The order of the levels of a donor with a Gaussian central cell

In the continuum in three dimensions, H = −½∇² + V(r) in atomic units, with V(r) = −1/r − 2e^(−4r²). A level's label starts with its number of radial nodes plus ℓ + 1. In what order do the lowest levels come, and how short a proof does each step have?

Bounds are rounded outwards (lower ones down, upper ones up), and each staircase's heights away from the curve that it bounds, sometimes with an extra margin. Gaps between levels come from the printed numbers.

At a fixed energy ε, w = √r times the radial function obeys w″ = Qw in the variable ln r, with Q = (ℓ + ½)² + 2r²(V − ε). By Sturm's theorem its zeros count the sector's levels below ε, and raising Q can only remove zeros. So a staircase above Q can prove that one level is below ε, and a staircase below Q that the next is above. The table lists consecutive levels from a validated integration, with the running number of states, not counting spin. It then gives the gap to the next level, between the middles of their intervals and relative to the lower one's binding energy, a separating ε, and the fewest steps found for the two staircases, with at most 60 each and round radii.

level | E between | states | gap | ε | steps
1s | −0.7283 and −0.7282 | 1 | 80% | −0.4 | 6 + 3
2s | −0.1458 and −0.1457 | 2 | 14% | −0.132 | 32 + 24
2p | −0.1260 and −0.1259 | 5 | 51% | −0.09 | 6 + 8
3s | −0.06135 and −0.06134 | 6 | 8.9% | −0.058 | 60 + 48
3p | −0.055883 and −0.055882 | 9 | 0.58% | – | none found
3d | −0.055557 and −0.055556 | 14 | 39% | −0.049 | 9 + 8
4s | −0.03364 and −0.03363 | 15 | 6.7% | – | none found
4p | −0.031395 and −0.031394 | 18 | 0.46% | – | none found
4d | −0.031251 and −0.031250 | 23 | – | – | –

Three of these pairs of staircases are written out below. On a step of height ±k², let a be k times its length in ln r. Then y = w′/w becomes k(y + k tanh a)/(k + y tanh a) for +k², and k(y − k tan a)/(k + y tan a) for −k². A finite first step starts w at y = k, and the last step adds a zero if it's entered with y < −k. A wall is an infinitely high step, which starts w at zero or ends the count. Each row gives the radius where a step ends, its height (proved in interval arithmetic), a, the new y and the zeros so far. The proof itself uses unrounded a and y.

For 1s < −0.4, Q = 0.25 − 2r + 0.8r² − 4r²e^(−4r²), and a staircase above Q must give at least one zero:
r | height | a | y | zeros
0.22 | 0.26 | – | 0.5099 | 0
0.44 | −0.31 | 0.3859 | 0.2068 | 0
1.7 | −0.83 | 1.231 | −1.445 | 0
2.6 | 0.46 | 0.2882 | −3.117 | 0
4.3 | 6.45 | 1.278 | 18.74 | 1
∞ | wall | – | – | 1

For 2s > −0.4, Q = 0.25 − 2r + 0.8r² − 4r²e^(−4r²), and a staircase below Q must give at most one zero:
r | height | a | y | zeros
0.097 | 0.02 | – | 0.1414 | 0
3.3 | −1.04 | 3.597 | −0.3350 | 1
∞ | 2.36 | – | k ≈ 1.536 | 1

For 2p < −0.09, Q = 2.25 − 2r + 0.18r² − 4r²e^(−4r²), and a staircase above Q must give at least one zero:
r | height | a | y | zeros
1.1 | 2.26 | – | 1.503 | 0
2.05 | 0.23 | 0.2986 | 0.8603 | 0
3.1 | −1.09 | 0.4318 | 0.2749 | 0
8 | −2.22 | 1.413 | −4.203 | 0
14.5 | 11.1 | 1.981 | 4.643 | 1
∞ | wall | – | – | 1

For 3s > −0.09, Q = 0.25 − 2r + 0.18r² − 4r²e^(−4r²), and a staircase below Q must give at most two zeros:
r | height | a | y | zeros
0.078 | 0.07 | – | 0.2646 | 0
0.19 | −0.25 | 0.4452 | 0.02078 | 0
0.35 | −0.73 | 0.5220 | −0.4642 | 0
0.73 | −1.37 | 0.8604 | −3.386 | 0
2.55 | −3.68 | 2.399 | −0.6212 | 1
10 | −5.31 | 3.149 | −0.6392 | 2
13.5 | −1.76 | 0.3981 | −1.502 | 2
∞ | 6.05 | – | k ≈ 2.460 | 2

For 3d < −0.049, Q = 6.25 − 2r + 0.098r² − 4r²e^(−4r²), and a staircase above Q must give at least one zero:
r | height | a | y | zeros
2.8 | 6.26 | – | 2.502 | 0
4.4 | 1.42 | 0.5386 | 1.519 | 0
5.8 | −0.65 | 0.2227 | 0.9368 | 0
7.4 | −2.05 | 0.3488 | 0.3361 | 0
13 | −3.18 | 1.005 | −1.906 | 0
15.5 | −1.2 | 0.1927 | −3.208 | 0
19.5 | 4.52 | 0.4881 | −7.085 | 0
30 | 34.46 | 2.529 | 6.725 | 1
∞ | wall | – | – | 1

For 4s > −0.049, Q = 0.25 − 2r + 0.098r² − 4r²e^(−4r²), and a staircase below Q must give at most three zeros:
r | height | a | y | zeros
0.078 | 0.07 | – | 0.2646 | 0
0.23 | −0.38 | 0.6666 | −0.1648 | 0
0.53 | −1.15 | 0.8952 | −1.859 | 0
2 | −3.36 | 2.434 | −0.1567 | 1
3.1 | −5.01 | 0.9809 | −3.910 | 1
17.5 | −9.96 | 5.462 | −0.2238 | 3
22.5 | −4.74 | 0.5472 | −1.654 | 3
∞ | 4.86 | – | k ≈ 2.205 | 3